A vacancy with 9 nuclei, in a field

An electron spin 1/2 has H = 200 Sᶻ + Σ A S·I (model values, MHz) with 6 × ¹¹B (I = 3/2, A = 5) and 3 × ¹¹B (I = 3/2, A = −24). Bound the lowest energy E at M = Sᶻ + Σ Iᶻ = −10, 0 and 10.

Bounds are rounded outwards (lower ones down, upper ones up), and the pieces' minima and the coefficients in Hψ/ψ are rounded down. Gains and percentages come from the printed bounds.

A star of bonds has no sign problem, so by Perron–Frobenius each group's total spin K is maximal in the lowest state, K = (9, 9/2). Give each a piece A S·K + βSᶻ − μm, with m = Sᶻ + Kᶻ. These sum to H − μM if Σβ = 200 + μ, and then E ≥ μM + the sum of their minima. Their lower Breit–Rabi levels are −A/4 − μm − ½√(A²(K+½)² + 2Aβm + β²), or AK/2 ± β/2 − μm in the stretched states m = ±(K+½). With μ = 0, β = (200, 0) gives E ≥ −122.964 − 54.000 = −176.964 at every M.

Barta's bound is E ≥ min Hψ/ψ for any ψ > 0, with the off-diagonal elements made negative. View a group as 2K qubits with n up, and take ψ = Π zⁿ. To the diagonal energy, flip-flops add −Σ|A|z(2K − n)/2 with the electron up, and −Σ|A|n/(2z) with it down.

M = −10. The basis state Sᶻ = −1/2, Kᶻ = (−5, −9/2) gives E ≤ −(200 − 5×5 + 24×9/2)/2 = −141.5. With μ = −2.8 the minima are:
  A = 5, β = 220.2, at m = −11/2: −1.25 − 15.4 − ½√(47.5² − 12111 + 220.2²) ≥ −114.927
  A = −24, β = −23, at m = −5 (stretched): −54 + 11.5 − 14 ≥ −56.500
So E ≥ −114.927 − 56.500 + 28 = −143.427. With z = (4.05, 0.794), Hψ/ψ is at least:
  electron up, Σn = 3: −136.502 + 12.625n₁ − 2.472n₂, least at (0, 3): −143.918
  electron down, Σn = 4: −131.5 − 3.118n₁ − 3.114n₂, least at (4, 0): −143.972
So E ≥ −143.972 by Barta. Diagonalizing 9 states certifies [−143.42176, −143.42175], with ⟨Kᶻ⟩ ≈ (−5.07, −4.44).

M = 0. The basis state Sᶻ = −1/2, Kᶻ = (5, −9/2) gives E ≤ −(200 + 5×5 + 24×9/2)/2 = −166.5. With μ = −2.25 the minima are:
  A = 5, β = 217, at m = 9/2: −1.25 + 10.125 − ½√(47.5² + 9765 + 217²) ≥ −112.688
  A = −24, β = −19.25, at m = −5 (stretched): −54 + 9.625 − 11.25 ≥ −55.625
So E ≥ −112.688 − 55.625 = −168.313. With z = (5.88, 1), Hψ/ψ is at least:
  electron up, Σn = 13: −241.1 + 17.2n₁, least at (4, 9): −172.3
  electron down, Σn = 14: −131.5 − 2.926n₁, least at (14, 0): −172.464
So E ≥ −172.464 by Barta. Diagonalizing 20 states certifies [−168.31230, −168.31229], with ⟨Kᶻ⟩ ≈ (4.94, −4.45).

M = 10. The basis state Sᶻ = −1/2, Kᶻ = (9, 3/2) gives E ≤ −(200 + 5×9 − 24×3/2)/2 = −104.5. With μ = 12 the minima are:
  A = 5, β = −7, at m = 17/2: −1.25 − 102 − ½√(47.5² − 595 + 7²) ≥ −123.928
  A = −24, β = 219, at m = 1: 6 − 12 − ½√(120² − 10512 + 219²) ≥ −119.852
So E ≥ −123.928 − 119.852 + 120 = −123.78. With z = (18, 4.96), Hψ/ψ is at least:
  electron up, Σn = 23: −1214.18 + 47.5n₁ + 47.52n₂, least at (18, 5): −121.58
  electron down, Σn = 24: −131.5 − 2.639n₁ + 9.58n₂, least at (18, 6): −121.522
So E ≥ −121.58 by Barta. Diagonalizing 9 states certifies [−120.0729, −120.0728], with ⟨Kᶻ⟩ ≈ (8.96, 1.47).

Each bound's distance from the upper end of E's enclosure, relative to that end's gain below the basis state. The last two bounds optimize a log ψ that is quadratic in the n's:
M | gain | pieces | Barta | quadratic, lower | quadratic, upper
−10 | 1.92175 | 0.27% | 29% | −143.42177 (<0.01%) | −143.42175 (<0.01%)
0 | 1.81229 | 0.039% | 229% | −168.31238 (<0.01%) | −168.31229 (<0.01%)
10 | 15.5728 | 24% | 9.7% | −120.30 (1.5%) | −120.0721 (<0.01%)